Weighted clusters for the spin-1 XY model with single-ion anisotropy on a six-coordinated trigonal net, J = (1, 1, 0.2), Δ = 0, D = 2

Spins 1 sit on an infinite six-coordinated trigonal net. Its 3D cell has six sites (A1 to A6), and A5(0,0,−1) is A5 shifted by (0,0,−1) cells. Each cell's 18 bonds form three symmetry classes:
class 1, J₁ = 1: A1–A5, A1–A5(0,0,−1), A2–A3, A2–A3(0,0,1), A4–A6, A4–A6(0,0,−1) (making chains)
class 2, J₂ = 1: A1–A2, A1–A2(0,0,1), A3–A4, A3–A4(0,0,−1), A5–A6, A5–A6(0,0,1) (making chains)
class 3, J₃ = 0.2: A1–A2(−1,0,0), A1–A2(0,1,1), A3–A4(0,−1,−1), A3–A4(−1,−1,−1), A5–A6(−1,0,0), A5–A6(−1,−1,0) (making chains)
H = Σ J (SˣᵢSˣⱼ + SʸᵢSʸⱼ + Δ SᶻᵢSᶻⱼ) + D Σ (Sᶻᵢ)² counts each bond once, with Δ = 0, D = 2 and ħ = 1. Bound the ground-state energy per site, e.

Bounds are rounded outwards (lower ones down, upper ones up), and the levels in the term-by-term sum down. Gaps and percentages come from the printed numbers.

Let t₁, t₂, t₃ be the means of ⟨SˣSˣ + SʸSʸ⟩ over each class, z₁, z₂, z₃ those of ⟨SᶻSᶻ⟩ over each class and q that of ⟨(Sᶻ)²⟩ over the sites. Then e = t₁ + t₂ + 0.2 t₃ + 2q. One bond splits by its total Sᶻ, with levels ±√2, 0, −1, 1, 0 in classes 1 and 2; ±√0.08, 0, −0.2, 0.2, 0 in class 3. (Sᶻ)² is 0 or 1. Term by term, e ≥ −2 × 1.4143 − 0.2829 = −3.1115.

Any state bounds e from above. These repeat a unit along the given cell vectors, perhaps with commuting or disjoint gates on top, so that interval arithmetic can evaluate them on the infinite lattice.
optimized unit | repeated by | e ≤
six unentangled spins | (1,0,0) (0,1,0) (0,0,1) | −1.3136
one 10-site and one 8-site cluster | (1,1,−1) (1,0,1) (0,1,1) | −1.3693
one 10-site and one 8-site cluster joined by six 3-site gates | (1,1,−1) (1,0,1) (0,1,1) | −1.3940

For Anderson's cluster bound, spread one cell's total couplings, 6 for t₁, 6 for t₂, 1.2 for t₃, 0 for z₁, 0 for z₂, 0 for z₃ and 12 for q, over the matching terms in a cluster, to make an operator W. Averaged over its symmetry copies, ⟨W⟩ = 6e in the ground state, so e ≥ λ/6 for its lowest eigenvalue λ. The weights can be tuned, and other terms added with weights that cancel over equivalent places, since neither changes that average. These are five of 38 clusters tried with tuned weights, each the best trade-off of bound and simplicity in its size range, except IV, picked as a weaker contrast:
I, A1 with four of its six neighbours: A1, A5(0,0,−1), A5, A2(0,0,1), A2(0,1,1)
II, A1 with five of its six neighbours: A1, A5(0,0,−1), A5, A2(0,0,1), A2, A2(0,1,1)
III, A1 with five of its six neighbours and one further site: A1, A5(0,0,−1), A5, A2(0,0,1), A2, A2(0,1,1), A1(0,0,−1)
IV, a hexagon with one of its 22 neighbours: A1, A2, A1(1,0,0), A5(1,0,0), A1(1,0,1), A2(0,0,1), A3(0,0,1)
V, A1 with its six neighbours and two further sites: A1, A5(0,0,−1), A5, A2(0,0,1), A2, A2(0,1,1), A2(−1,0,0), A3(0,0,1), A1(0,0,−1)

The table has certified lower bounds on e, with the number of free weights in brackets. The gap is from a row's best bound to the best trial state's energy, relative to 2.7273, that state's depth below the infinite-temperature energy 4/3.
cluster | sites | bonds by class | equal weights | tuned weights | added pair terms | added three-site terms | gap | seconds
I | 5 | 2+1+1 | −1.7941 | −1.6461 (6) | −1.6461 (7) | none free | 9.2% | 0.2
II | 6 | 2+2+1 | −1.6812 | −1.5675 (9) | −1.5675 (17) | none free | 6.4% | 0.4
III | 7 | 3+3+1 | −1.6465 | −1.5448 (14) | −1.5385 (27) | −1.5385 (48) | 5.3% | 3
IV | 7 | 4+2+2 | −1.6923 | −1.6325 (16) | −1.6293 (24) | −1.6286 (31) | 8.6% | 1
V | 9 | 5+3+2 | −1.6437 | −1.5111 (22) | −1.5026 (47) | not run | 4.0% | 46
On V, tuned weights close 53% of the gap from −1.6437 and added pair terms 3.4%. The 6 sites of II beat the 7 of IV by 0.0611.

Number the sites of II from 1 to 6. Each row's terms share its weight evenly.
for | terms | equal weight | mean in a ground state of that W | tuned weight
t₁ | 1–2 | 3 | −1.055 | 3
t₁ | 1–3 | 3 | −1.055 | 3
t₂ | 1–4 | 3 | −1.055 | 3
t₂ | 1–5 | 3 | −1.055 | 3
t₃ | 1–6 | 1.2 | −0.750 | 1.2
z₁ | 1–2 | 0 | −0.105 | 0
z₁ | 1–3 | 0 | −0.105 | 0
z₂ | 1–4 | 0 | −0.105 | 0
z₂ | 1–5 | 0 | −0.105 | 0
z₃ | 1–6 | 0 | −0.033 | 0
q | 1 | 2 | 0.452 | 7.9
q | 2 | 2 | 0.289 | 1
q | 3 | 2 | 0.289 | 1
q | 4 | 2 | 0.289 | 1
q | 5 | 2 | 0.289 | 1
q | 6 | 2 | 0.129 | 0.1
Equal weights let q be 0.129 on site 6 but 0.452 on the equivalent site 1. Tuning gives these two terms the weights 0.10 and 7.9, and both means become 0.364 in a mixture of the tuned W's lowest states. For total Sᶻ = 0, 1, 2, 3, 4, W's lowest levels are −9.4048, −9.1467, −8.2917, −6.6198, −3.8864, and no other sector goes below the least of them. With these rounded weights, interval Cholesky factorization proves W ≥ −9.4048, so e ≥ −1.5675.

The best lower bound is the table's entry for V with added pair terms, whose certificate isn't printed. So −1.5026 ≤ e ≤ −1.3940, which is 0.0804 to 0.1890 below the unentangled state's −1.3136.
uncertified mean | optimum of cluster V | best trial state | difference × coefficient in e
t₁ | −1.0252 | −0.9869 | 0.0383
t₂ | −1.0252 | −0.9869 | 0.0383
t₃ | −0.9535 | −0.8915 | 0.0124
z₁ | −0.0682 | −0.0467 | 0.0000
z₂ | −0.0686 | −0.0467 | 0.0000
z₃ | −0.0223 | 0.0000 | 0.0000
q | 0.3693 | 0.3790 | 0.0194
The last column adds up to 0.1084, which differs from cluster V's gap of 0.1086 owing to rounding.

Retuning cluster III, without added terms, at other values of D gives these bounds, beside some of its uncertified means:
D | e ≥ | q
0.5 | −2.1596 | 0.45
1 | −1.9402 | 0.42
1.5 | −1.7352 | 0.40
2.5 | −1.3694 | 0.34
3 | −1.2093 | 0.30
4 | −0.9363 | 0.24
Used as a trial state at another D, the original ground state has energy e + (q)(D − 2), which can't be below that row's bound. Since e ≤ −1.3940, D = 4 gives q ≥ (−0.9363 + 1.3940)/2 ≥ 0.228 and D = 0.5 gives q ≤ (−2.1596 + 1.3940)/(−1.5) ≤ 0.511.